Cr¹⁴⁺ with a weaker or stronger exclusion principle

Cr¹⁴⁺ (neon-like chromium) has 10 electrons and a fixed nucleus, with H = Σᵢ(−½∇ᵢ² − 24/rᵢ) + W (continuum, nonrelativistic, atomic units), where W sums 1/rᵢⱼ over 45 pairs. Suppose that the electrons were fermions with g spin states: g = 2 is the real case, and g = 10 has the same lowest energy as bosons. Bound the lowest energy E(g) for g = 1, 2, 5, 8 and 10.

Bounds on energies and on their ratios are rounded outwards (lower ones down, upper ones up). Gaps and percentages come from the printed numbers.

Without W, shell n holds gn² particles at −288/n²:

g | shell populations | Σ 1/(2n²) | E(g) ≥
1 | 1, 4, 5 | 23/18 | −736.0
2 | 2, 8 | 2 | −1152.0
5 | 5, 5 | 25/8 | −1800.0
8 | 8, 2 | 17/4 | −2448.0
10 | 10 | 5 | −2880.0

Smearing the 10 electrons to Gaussians of width s lowers their repulsion, and their difference from a screening charge (charges q shaped like exp(−r²/a²)) has a positive Coulomb energy. Dropping that square gives Onsager's inequality W ≥ Σᵢu(rᵢ) − D, with u(r) = maxₛ[Σq erf(r/√(a² + s²))/r − 1/(√(2π)s)] and D = ΣΣqq′/√(π(a² + a′²)). That leaves independent electrons, whose lowest levels we add up. This holds for every g, with g(2l + 1) places in each level of −½∇² − 24/r + u.

For g = 1, (q, a) = (1.27, 0.092), (3.41, 0.22), (5.27, 0.6) gives D ≤ 111.22 and, per electron, the lower bounds 1s −256.54, 2s −49.34, 2p³ −47.61, 3s −17.74, 3p³ −17.01, 3d −15.66, so E(1) ≥ −533.14 − 111.22 ≥ −644.4. Hartree–Fock for 1s 2s 2p³ 3s 3p³ 3d gives E(1) ≤ −631.2.

For g = 2, (q, a) = (1.56, 0.062), (3.86, 0.17), (4.54, 0.31) gives D ≤ 195.91 (the unrounded sum of self-energies near 15.7, 35.0, 26.5 and cross terms near 37.5, 25.3, 55.9) and, per electron, the lower bounds 1s² −238.24, 2s² −41.80, 2p⁶ −38.68, so E(2) ≥ −792.16 − 195.91 ≥ −988.1. Hartree–Fock for 1s² 2s² 2p⁶ gives E(2) ≤ −957.2.

For g = 5, (q, a) = (2.21, 0.041), (2.82, 0.086), (4.9, 0.29) gives D ≤ 284.53 and, per electron, the lower bounds 1s⁵ −218.14, 2s⁵ −39.40, so E(5) ≥ −1287.70 − 284.53 ≥ −1572.3. Hartree–Fock for 1s⁵ 2s⁵ gives E(5) ≤ −1509.9.

For g = 8, (q, a) = (2.77, 0.037), (4.79, 0.078), (2.36, 0.27) gives D ≤ 454.19 and, per electron, the lower bounds 1s⁸ −193.97, 2s² −35.85, so E(8) ≥ −1623.46 − 454.19 ≥ −2077.7. Hartree–Fock for 1s⁸ 2s² gives E(8) ≤ −1976.9.

For g = 10, (q, a) = (1.8, 0.031), (5.05, 0.059), (3.11, 0.11) gives D ≤ 600.36 (the unrounded sum of self-energies near 41.7, 172, 35.1 and cross terms near 154, 55.3, 142) and, per electron, the lower bounds 1s¹⁰ −177.99, so E(10) ≥ −1779.90 − 600.36 ≥ −2380.3. Hartree–Fock for 1s¹⁰ gives E(10) ≤ −2250.1. By hand, 10 copies of exp(−ζr) with ζ = 24 − 5 × 9/16 = 21.1875 give −10ζ²/2 ≤ −2244.5.

Each gap, split by evaluating the steps in the determinant, against its exchange and self-interaction energy X (uncertified):

g | gap | gap/upper bound's size | smearing loss | dropped square | the rest | X | gap/X
1 | 13.2 | 2.1% | 5.1 | 7.8 | 0.3 | 27.1 | 0.49
2 | 30.9 | 3.2% | 14.5 | 15.9 | 0.5 | 36.8 | 0.84
5 | 62.4 | 4.1% | 30.2 | 31.4 | 0.8 | 44.3 | 1.4
8 | 100.8 | 5.1% | 46.9 | 52.5 | 1.4 | 57.1 | 1.8
10 | 130.2 | 5.8% | 59.4 | 68.9 | 1.9 | 64.9 | 2.0

Thomas–Fermi theory would make E proportional to g^(2/3), which ratios of the bounds can test.

g | (g/2)^(2/3) | E(g)/E(2), certified | that scaling is
1 | 0.630 | 0.638 to 0.674 | too small
5 | 1.842 | 1.528 to 1.643 | too large
8 | 2.520 | 2.000 to 2.171 | too large
10 | 2.924 | 2.277 to 2.487 | too large

So the exclusion principle costs Cr¹⁴⁺ between 1262.0 and 1423.1 hartree.